The ground-state spin of Fe₈ as an 8-site fragment of the face-centred cubic lattice

All 8 sites are Fe³⁺ (s = 5/2). H = Σ J Sᵢ·Sⱼ over 10 bonds (model values, cm⁻¹):
J = 20 on 1–2, 1–5, 2–3, 2–6, 2–7, 3–4, 3–6, 3–7, 4–8, 6–7
Without diagonalizing, which total spin from 0 to 20 has the least energy E(S)? M is the total Sᶻ.

Bounds are rounded outwards (lower ones down, upper ones up). Differences and the percentage come from the printed bounds.

Lieb–Mattis fails on the loop 2–3–6–2, with its 3 antiferromagnetic bonds. A best collinear state turns 2, 4, 5, 6 down and frustrates 2–6, 3–7, for an energy −1250 + 2×250 = −750 and |M| = 0.

S(A) sums the spins on the sites A, and a ⊗ b → c gives the sizes of two spins and of their sum. In a coupled state Sᵢ acts as gᵢS(A) (projection theorem), with g = 1 at first. Joining A to B adds the energy K times the product S(A)·S(B), where K = Σ J gᵢgⱼ over the bonds between them:
  Align S(2,5) to 5: g = 1/2.
  Align S(3,8) to 5: g = 1/2.
  S₁ with S(2,5), 5/2 ⊗ 5 → 5/2: product (8.75 − 8.75 − 30)/2 = −15, K = 2×20×(1/2) = 20, energy −300; g scales by (8.75 − 15)/8.75 = −5/7 and 12/7.
  S₆ with S₇, 5/2 ⊗ 5/2 → 0: product (0 − 8.75 − 8.75)/2 = −8.75, K = 20, energy −175.
  S(1,2,5) with S₄, 5/2 ⊗ 5/2 → 5: product (30 − 8.75 − 8.75)/2 = 6.25, K = 0, energy 0; g scales by 1/2 and 1/2.
  S(1,2,4,5) with S(3,8), 5 ⊗ 5 → 0: product (0 − 30 − 30)/2 = −30, K = 20×(3/7)×(1/2) + 2×20×(1/2)×(1/2) = 100/7, energy −3000/7.
So min E ≤ −300 − 175 − 3000/7 = −6325/7, with S = 0. A matrix-product state certifies E(0) ≤ −915.54. Any sector with a lower bound above that is out.

Split H − 40M into solvable pieces, whose minima add up to a lower bound. M′ is a piece's own M:
  20 S₁·S₂ is least at 5/2 ⊗ 5/2 → 0: 20×(−8.75) = −175; likewise S₃·S₄
  20 S₁·S₅ − 40M′ is least at 5/2 ⊗ 5/2 → 1: 20×(−7.75) − 40×1 = −195; likewise S₄·S₈
  10 S(2,3,6,7)² − 40M′ is least at spin 1: 10×2 − 40×1 = −20
The pieces' fields total 40 on every site. Subtract the squares' s(s+1) terms, 350. The sum is −2×175 − 2×195 − 20 − 350 = −1110, so at M = S, E(S) ≥ −1110 + 40S. That reaches −915.54 at S ≈ 4.86, and excludes S ≥ 5.

A moment bound minimizes ⟨H⟩ requiring only ⟨O†O⟩ ≥ 0 for spin polynomials O of a given degree (at degree 3, scalars and vectors on connected sites), and that S² acts as S(S+1) in the moments used. Optimality adds two facts about a sector's lowest state: ⟨[H, Sᵢ·Sⱼ×Sₖ]⟩ = 0, and ⟨[O, [H, O]]⟩ ≥ 0 for O = Σ c Sᵢ·Sⱼ. Certified bounds on E(S) (costs are for S = 0), with a dash where one wasn't run:
S | multiplets | degree 1 (13 moments, <0.1 s) ≥ | degree 2 (161, 0.1 s) ≥ | + optimality (161, 0.2 s) ≥ | + degree 3 (406, 0.4 s) ≥ | trial ≤
0 | 2666 | −1050.01 | −916.81 | −916.45 | −915.58 | −915.54
1 | 7700 | −1043.34 | −912.85 | −912.52 | −910.43 | −909.73
2 | 11,900 | −1030.01 | −899.58 | – | – | –
3 | 14,875 | −1010.01 | −878.99 | – | – | –
4 | 16,429 | −983.34 | −851.17 | – | – | –
The spins not listed are already excluded.

Degree 1 removes none; degree 2 removes S = 1 to 4. E(0) is enclosed to 0.04 cm⁻¹ (0.0044% of 915.54). So the ground state has S = 0, as the collinear state suggests. The lowest level of another spin lies between −910.43 + 915.54 = 5.11 and −909.73 + 915.58 = 5.85 cm⁻¹ higher.

Uncertified, symmetrized ⟨Sᵢ·Sⱼ⟩ at S = 0 in the last relaxation (trial state in brackets), for one bond of each symmetry class: −6.98 (−6.98) on 1–2, −7.83 (−7.83) on 1–5, −7.39 (−7.40) on 2–3, −0.01 (0.00) on 2–6, −8.73 (−8.75) on 6–7.